Two bosons and an impurity in a one-dimensional trap

Two identical bosons A of mass 1 and an atom B of mass 4 move on a continuous line, each in a harmonic trap with ħ = ω = 1. Pairs repel by gδ(x − x′), with g(AA) = 2 and g(AB) = 1. E is the lowest level of odd parity of the internal motion, without the centre of mass's ½.

Bounds are rounded outwards (lower ones down, upper ones up). Gaps come from the printed numbers.

In mass-scaled coordinates this is a plane oscillator, where a pair of reduced mass μ makes a δ line of strength γ = g√μ: 2√(1/2) = 1.4142 for AA and 1√(4/5) = 0.89443 for AB. Each ordering fills a wedge of angle φ, with cos²φ = (1/2) × (4/5)/1² = 2/5 (50.768°) for AAB and cos²φ = (4/5) × (4/5)/4² = 1/25 (78.463°) for ABA. Free levels are 2, 4, 4, 6, 6, 6, 8, 8, …, and hard cores on all three pairs give 1 + 180°/50.768° in AAB, so 2 ≤ E ≤ 4.546.

In the free state with (1, 0) quanta along and across AA, √π V = 1.4142 + 2 × 0.89443 × 2/5 ≈ 2.130, so first order estimates 2 + 2.130/√π = 3.202.

Weinstein weakens each line by letting it act on only n Hermite modes. With G their free resolvent, each negative eigenvalue of 1/γ + G(ε) is a level lifted above ε. Take ε = 2.86 and the mode x exp(−x²/2), which leaves 1.36 for the motion across. On one line G = Γ(−0.43)/2Γ(0.07) = −0.13189. Between lines whose directions differ by θ, √π G = Σⱼ C(2j, j) 4⁻ʲ cos²ʲ⁻¹θ (cos²θ − 2j sin²θ)/(2j + 2 − ε):
AA and AB, θ = 50.768°: √(2/5) × [−1/0.86 − (2/5)/1.14 − (3/10)/3.14 − (4/25)/5.14 − (77/1000)/7.14 + …], so the whole series gives G = −0.59134
AB and the other AB, θ = 180° − 78.463°: −√(1/25) × [−1/0.86 − (47/50)/1.14 − (57/1000)/3.14 − 0.00286/5.14 − 0.000134/7.14 + …], so G = 0.22636.
On AA and the normalized sum of the AB modes (whose coupling to AA gains √2), 1/γ + G = [[0.70711 − 0.13189, −0.83628], [−0.83628, 1.11803 − 0.13189 + 0.22636]], with eigenvalues −0.0011 and 1.79. Of one free level under 2.86, none can stay, so E ≥ 2.86. At 2.91, [[0.625, −0.813], [−0.813, 1.259]] lifts zero of one, too few.

Rayleigh–Ritz with polynomials in each wedge's polar coordinates gives upper bounds. Gaps are relative to the shift from 2, about 0.885.
n | trial functions | lower | upper | gap | time
1 | 4 | 2.86 | 3.02 | 18% | 70 ms
2 | 12 | 2.8829 | 2.8859 | 0.34% | 70 ms
4 | 40 | 2.88470 | 2.88495 | 0.028% | 90 ms
8 | 84 | 2.884910 | 2.884943 | 0.0037% | 0.13 s
16 | 180 | 2.8849376 | 2.8849427 | 0.00058% | 0.25 s
32 | 288 | 2.88494183 | 2.88494267 | 9.5×10⁻⁵% | 0.58 s
So 2.88494183 ≤ E ≤ 2.88494267. Eight modes give 2.281 without AA (whose trial ⟨V⟩ is 0.362) and 2.487 without AB (whose trial ⟨V⟩ is 0.275).

The same methods enclose the other low levels of this symmetry.
level | free | bounds (lower at n = 8) | all cores hard
second | 4 | [4.678550, 4.678552] | 1 + 360°/78.463° ≈ 5.588 in ABA
third | 4 | [4.79100, 4.79112] | 3 + 180°/50.768° ≈ 6.546 in AAB
fourth | 6 | [6.409090, 6.409091] | 3 + 360°/78.463° ≈ 7.588 in ABA
fifth | 6 | [6.669391, 6.669393] | 1 + 360°/50.768° ≈ 8.091 in AAB
sixth | 6 | [6.72514, 6.72539] | 5 + 180°/50.768° ≈ 8.546 in AAB

Scaling all couplings:
g(AA), g(AB) | lower at n = 16 | upper
0.2, 0.1 | 2.1162713 | 2.1162714
1, 0.5 | 2.5122793 | 2.5122807
4, 2 | 3.369323 | 3.369334
20, 10 | 4.2422166 | 4.2422221